Sum-rule bounds on the polarizability of boron trifluoride

Boron trifluoride, BF₃, is trigonal planar, in the yz plane with one bond along z. It has B–F = 1.31 Å. Ĥ is the Coulomb Hamiltonian of 10 electrons (22 more are frozen) in 10 orbitals: 4e′⁴ 1e″⁴ 1a₂′² of Hartree–Fock (RHF) in aug-cc-pVDZ, and the 5 virtual combinations spanning their coupled response to an electric field along z. Its rounded integrals define a finite-basis problem, not the continuum one. Energies are in Eh, with totals counted from E(RHF) = −323.223 Eh. The Fock levels are 4e′ −0.703 (100% on F), 1e″ −0.689 (100% on F), 1a₂′ −0.665 (100% on F), v₁ 0.311, v₂ 0.385, v₃ 0.578, v₄ 0.769 and v₅ 0.808. Percentages are uncertified weights of orbitals on sets of like atoms and, below, of vectors in excitations i → a of the RHF determinant (only the largest are listed).

ψ is the lowest of 4956 ¹A₁ states (in C₂v). An excited state n, at ω above it, has strength s = |⟨n|Z|ψ⟩|², where Z sums the electrons' coordinates. Bound α_zz = 2Σs/ω in atomic units, from the sums m_k = Σsωᵏ, which are expectation values in ψ, and a sharp floor under ω. Bounds are rounded outwards. Widths are taken from the printed bounds; other table entries, intermediate steps and diagnostics use unrounded values.

Z takes ψ into 4955 excited ¹A₁ states, as 29% 4e′ → v₂, 23% 1e″ → v₁ and 14% 1a₂′ → v₃. The lowest (94% 1e″ → v₁) has ω ≥ Δ = 0.679. Both ψ and Δ come from an untimed diagonalization, and are then verified. The sums are m₀ = 4.52730, m₁ = 4.17706, m₂ = 4.01879 and m₃ = 4.05518. Putting every ω at Δ gives Unsöld's α_zz ≤ 2m₀/Δ = 9.0546/0.679 ≈ 13.4. The mean is a₁ = m₁/m₀ = 0.92264, so by convexity α_zz ≥ 9.0546/0.92264 ≈ 9.81. With the variance b₁² = m₂/m₀ − a₁² ≈ 0.03642, the worst case is a 2×2 matrix with elements a₁, b₁ and a* that has one level at Δ. That needs a* = 0.679 + 0.03642/(0.92264 − 0.679) ≈ 0.8285, so α_zz ≤ 9.0546/(0.92264 − 0.03642/0.8285) ≈ 10.31. From m₃ the true element is a₂ ≈ 1.184, and 9.0546/(0.92264 − 0.03642/1.184) ≈ 10.152 is a lower bound again. In general the sums through m_2k fix k Lanczos steps, and α_zz = 2m₀/(a₁ − b₁²/(a₂ − b₂²/…)). As the derivatives of 1/ω alternate in sign, this is too low when cut off after a_k (Gauss), and too high when closed by the a* that puts a pole at Δ (Radau):
k | a_k | b_k | a* | α_zz ≥ | ≤ | width/middle
1 | 0.9226 | 0.1908 | 0.8285 | 9.81 | 10.31 | 5.0%
2 | 1.184 | 0.4215 | 1.179 | 10.152 | 10.204 | 0.51%
3 | 2.079 | 0.7134 | 1.244 | 10.1797 | 10.1871 | 0.073%
4 | 2.438 | 1.219 | 1.925 | 10.1830 | 10.1849 | 0.019%

The 4 steps take 97 ms. At k = 2, Gauss puts the rounded strengths 3.541 at 0.822 and 0.986 at 1.284, and Radau 1.195 at 0.679, 3.163 at 0.977 and 0.169 at 1.630. The uncertified spectrum's main lines are 0.480 at 0.680 (94% 1e″ → v₁), 1.86 at 0.802 (91% 4e′ → v₂) and 0.856 at 0.927 (79% 1a₂′ → v₃). Radau's pole at Δ gives 35% of its bound, and the real level 14% of α_zz. The upper side has 37% of the unrounded slack. The oscillator strengths sum to 2m₁ = 8.35, against 10 active electrons.

For comparison, coupled Hartree–Fock with all electrons and all of aug-cc-pVDZ gives α_zz = 14.3 (uncertified). At a frequency ν < 0.679, 2/ω becomes 1/(ω − ν) + 1/(ω + ν). At k = 4, the ν² coefficient of α_zz lies in [14.099, 14.157], and α_zz(ν) in:
ν | k = 1 | k = 2 | k = 4
0.2 | [10.29, 10.98] | [10.732, 10.825] | [10.7834, 10.7885]
0.41 | [12.2, 14.2] | [13.18, 13.63] | [13.377, 13.427]
0.61 | [17.4, 34.1] | [21.1, 29.2] | [22.9, 25.3]